Bounds on the charge gap of a 12-site piece of the square lattice in the Hubbard model

The sites, with one orbital each, lie on a square grid:

 1   2       3   4
 5   6   7   8
 9  10      11  12

The 13 nearest-neighbour bonds are 1–2, 3–4, 5–6–7–8, 9–10, 11–12, 1–5, 2–6, 3–8, 5–9, 6–10 and 8–11. The Hamiltonian is H = −t Σ hᵢⱼ + Σ εᵢnᵢ + U Σ nᵢ↑nᵢ↓, where hᵢⱼ = Σσ (c†ᵢσ cⱼσ + h.c.) hops along a bond. Here t = 1 and U = 2, so energies are in units of t. The site energy εᵢ is 2 on sites 1 and 9, and 0 elsewhere.

E(N) is the lowest energy of this finite lattice model with N electrons and any spin. We bound Δ = E(13) + E(11) − 2E(12).

Bounds are rounded outwards (lower ones down, upper ones up). Differences and percentages come from the printed numbers.

The one-electron levels are −2.360, −1.851, −1, −0.603, −0.414, −0.128, 0.346, 1, 1.307, 2.007, 2.414 and 3.282, so 12 free electrons close a shell below a gap of 0.474. Site by site, the frontier orbitals are (0.14, −0.40, −0.03, −0.20, 0.69, −0.19, 0.08, 0.20, 0.14, −0.40, −0.03, −0.20) at −0.128 and (0.13, 0.29, 0.15, −0.43, −0.08, −0.23, −0.43, 0.38, 0.13, 0.29, 0.15, −0.43) at 0.346.

energy | N = 11 | N = 12 | N = 13 | second difference
free electrons | −12.584 | −12.712 | −12.366 | 0.474
least interaction energy | 0 | 0 | 2 | 2
best determinant found (upper bounds) | −7.314 | −6.225 | −4.774 | 0.362
Lanczos vector (upper bounds) | −8.047 | −6.979 | −5.428 | 0.483

The Lanczos vectors have spins 1/2, 0 and 1/2. To prove Δ > 0, lower bounds on E(11) and E(13) must add up to more than 2×(−6.979) = −13.958. For each N we minimize ⟨H⟩ over moments for which ⟨A†B⟩ is a positive semidefinite matrix and ⟨A†(Σnᵢ − N)⟩ = 0, averaging over the four permutations of the sites that preserve H, and verify the dual solution in interval arithmetic. For N = 11 and 13 every multiplet has a member with total Sᶻ = ½, so that is fixed too. Rung 0 draws A and B from 1, cᵢσ, nᵢ, nᵢ↑nᵢ↓, cᵢ↑cᵢ↓ and the spins Sᵢ, and each later rung adds a family, all together with adjoints, spin-rotated images and i ↔ j.

rung | added | most moments | seconds | E(11) ≥ | E(12) ≥ | E(13) ≥ | Δ ≥ | Δ ≤
0 | – | 454 | 0.4 | −12.294 | −11.126 | −8.882 | −7.218 | 8.777
1 | nᵢ↓cᵢ↑ on the 12 sites | 650 | 0.7 | −8.672 | −7.585 | −5.978 | −0.692 | 1.695
2 | Sᶻᵢcⱼ↑ + S⁻ᵢcⱼ↓ on the 13 bonds | 1412 | 6.3 | −8.322 | −7.260 | −5.661 | −0.025 | 1.045
3 | Sᶻᵢcₖ↑ + S⁻ᵢcₖ↓ on the 15 pairs i, k two bonds apart | 2850 | 23 | −8.217 | −7.133 | −5.577 | 0.164 | 0.791
4 | nᵢcⱼ↑ on the 13 bonds | 4406 | 62 | −8.198 | −7.117 | −5.546 | 0.214 | 0.759

Rung 3 is the first to prove Δ > 0. By the last, 12 electrons are favoured over both 11 and 13 for every chemical potential between −6.979 + 8.198 = 1.219 and −5.546 + 6.979 = 1.433. The last brackets on the three energies are 0.151, 0.138 and 0.118 wide, which makes that on Δ 0.545 wide, or 113% of the trial states' |Δ|.

Rung 3 gives these bounds when it is told less about the sector.

rung 3 with | E(11) ≥ | E(12) ≥ | E(13) ≥ | Δ ≥ | Δ ≤
no condition on Sᶻ | −8.248 | −7.133 | −5.618 | 0.092 | 0.791
only ⟨Σnᵢ⟩ = N | −8.248 | −7.133 | −5.618 | 0.092 | 0.791

These are some of the last rung's uncertified moments, with the symmetry-averaged trial states' in brackets.

moment | N = 11 | N = 12 | N = 13
⟨n₁⟩ | 0.451 (0.434) | 0.564 (0.560) | 0.611 (0.596)
⟨n₂⟩ | 1.086 (1.122) | 1.179 (1.195) | 1.292 (1.298)
⟨n₃⟩ | 0.994 (0.993) | 1.022 (1.014) | 1.079 (1.073)
⟨n₄⟩ | 0.988 (0.985) | 1.037 (1.026) | 1.129 (1.136)
⟨n₅⟩ | 1.046 (1.041) | 1.254 (1.305) | 1.347 (1.364)
⟨n₆⟩ | 0.936 (0.922) | 1.028 (1.024) | 1.088 (1.079)
⟨n₇⟩ | 1.000 (0.998) | 1.062 (1.041) | 1.180 (1.179)
Σ⟨nᵢ↑nᵢ↓⟩ | 1.698 (1.823) | 2.208 (2.319) | 2.865 (2.972)

Around other electron numbers, rung 2 gives:

N | E(N) ≥ | E(N) ≤ | Δ ≥ | trial Δ | Δ ≤
8 | −9.549 | −9.305 | – | – | –
9 | −9.499 | −9.172 | −0.335 | 0.243 | 0.897
10 | −9.130 | −8.796 | −0.229 | 0.373 | 1.041
11 | −8.322 | −8.047 | −0.296 | 0.319 | 0.869
12 | −7.260 | −6.979 | −0.025 | 0.483 | 1.045
13 | −5.661 | −5.428 | −0.271 | 0.175 | 0.641
14 | −3.867 | −3.702 | 0.172 | 0.595 | 0.925
15 | −1.571 | −1.381 | −0.237 | 0.162 | 0.542
16 | 0.868 | 1.102 | – | – | –